Free energy of the spin-½ Heisenberg antiferromagnet on the edge-decorated diamond lattice with two types of bond at T = 10

The infinite edge-decorated diamond lattice has sites A to F in each cell (x,y,z). With a bare letter meaning cell 0, the bonds of type 1 are the translates of A–B, B–C, B–D and B–E(−1,0,0); those of type 2 are the translates of A–F(0,0,−1), C–F(0,−1,0), D–F and E–F. Each site has Pauli matrices σ = (X, Y, Z), and H is the sum of σᵢ·σⱼ over bonds of type 1 and 2 σᵢ·σⱼ over bonds of type 2. Bound f = −T ln tr e^(−H/T) per site.

Bounds are rounded outwards (lower ones down, upper ones up). Gaps and their scale Δ come from the printed numbers, and Δ is rounded up.

Cover the lattice with copies of a tile of N sites. The product of their Gibbs states gives Nf ≤ −T ln tr e^(−H_tile/T) + ⟨cut bonds⟩ (Gibbs–Bogoliubov). For a lower bound, put bonds related by H's symmetries in one class, and divide each coupling in the tile by the share of its class that the tiles keep. H is then the mean of that tiling's symmetric images, and as f is concave in H, Nf is at least the scaled tile's free energy.

The tile 1 = B, 2 = D, 3 = E, 4 = F, 5 = C(0,1,0), 6 = A(0,0,1) has these levels.
total spin 0: −5 − 2√7 (×2), −7, −5 + 2√7 (×2)
total spin 1: −14.110, −7.758, −7.498 (×2), −0.707 (×2), 3.206 (×2), 4.869
total spin 2: the characteristic polynomial has the factor E³ + E² − 93E + 219, and the levels are −11.127, 2.623, 5 (×2), 7.504
total spin 3: 9
With them unrounded, the trace is 3e^(1.41) + 5e^(1.11) + 2e^(1.03) + 3e^(0.78) + 6e^(0.75) + … ≈ 84.04, and the cut bonds average zero, so f ≤ −7.3854. Scaling 1–2 by 4 makes the trace 3e^(2.25) + 2e^(1.86) + 6e^(1.13) + 5e^(0.98) + 3e^(0.52) + … ≈ 109.415, so f ≥ −7.8253.

These are the bounds from the tiles found to keep the most squared coupling, with times that leave out that search.
N | bonds kept | f ≥ | f ≤ | time
6 | 5 of 8 | −7.8253 | −7.3854 | 0.02 s
12 | 11 of 16 | −7.6528 | −7.3983 | 2 s

Now order the sites by z, then y, then x, then letter. Give each a shield, a few earlier sites, and let h be its bonds to earlier sites. By strong subadditivity, f is at least the mean over sites of ⟨h⟩ − T[S(site and shield) − S(shield)]. Each term alone is at least −T ln λmax(R), where R is e^(−h/T) traced over the site.
A has the earlier neighbour F(0,0,−1), and R = 2.139. Its shield then grows by E(−1,0,0), F(0,−1,0), F(1,−1,0), F(0,1,−1), F(1,0,−1).
B has the earlier neighbours A, E(−1,0,0), and R has eigenvalues 2.000, 2.086 (×3). Its shield then grows by F(0,−1,0), F(1,−1,0), F(0,1,−1), F(1,0,−1).
C has the earlier neighbours B, F(0,−1,0), and R has eigenvalues 2.037, 2.218 (×3).
D has the earlier neighbour B, and R = 2.032. Its shield then grows by F(1,−1,0), F(0,1,−1), F(1,0,−1), F(−1,0,0), F(1,1,−1).
E has no earlier neighbour, and R = 2.000. Its shield then grows by D, F(1,−1,0), F(1,0,−1), F(0,1,−1), F(1,1,−1), F(2,−1,0).
F has the earlier neighbours E, D, and R has eigenvalues 2.000, 2.377 (×3). Its shield then grows by F(0,1,−1), F(−1,0,0), F(1,−1,0), F(0,2,−1).
So −(5/3) ln(2.139 × 2.086 × 2.218 × 2.032 × 2.000 × 2.377) gives f ≥ −7.61. The Markov entropy decomposition instead minimizes that mean over density matrices that agree wherever their images under H's symmetries overlap, with shields grown to k sites. Its gap to the best tiling's f ≤ −7.3983 is given relative to Δ = 0.551, the most that the best lower bound lets f lie below −T ln 2.
k | unknown averages | f ≥ | gap/Δ | time
1 | 5 | −7.5202 | 22% | 0.2 s
2 | 8 | −7.5001 | 18% | 0.2 s
3 | 27 | −7.4817 | 15% | 0.4 s
4 | 101 | −7.4817 | 15% | 1 s
5 | 409 | −7.4817 | 15% | 7 s
6 | 1585 | −7.4817 | 15% | 32 s

These are some uncertified averages in the density matrices that attain those bounds, with a dash where none of them holds the sites.
average | k = 1 | k = 2 | k = 6
⟨XX⟩ on A, B | −0.145 | −0.126 | −0.108
⟨XX⟩ on A, F(0,0,−1) | −0.231 | −0.231 | −0.230
⟨ZZ⟩ on A, E(−1,0,0) | 0.333 | 0.013 | 0.010
⟨ZZ⟩ on F(0,0,−1), E(−1,0,0) | – | −0.003 | −0.002
⟨ZZ⟩ on B, F(0,−1,0) | 0.292 | 0.270 | 0.021
⟨ZZ⟩ on D, F(1,−1,0) | – | −0.0003 | −9×10⁻⁵
⟨ZZ⟩ on B, F(1,−1,0) | – | 0.001 | 2×10⁻⁵
⟨ZZ⟩ on E, D | 0.043 | 0.043 | 0.042

For comparison, the high-temperature series −T ln 2 − 5T⁻¹ − 6T⁻² + (45/2)T⁻³ is no bound. It is set beside the bounds on f here.
T | k = 4 ≥ | tiles ≤ | series
40 | −27.855 | −27.838 | −27.854
20 | −14.128 | −14.092 | −14.125
10 | −7.482 | −7.398 | −7.469
5 | −4.604 | −4.349 | −4.526
5/2 | −3.789 | −3.122 | −3.253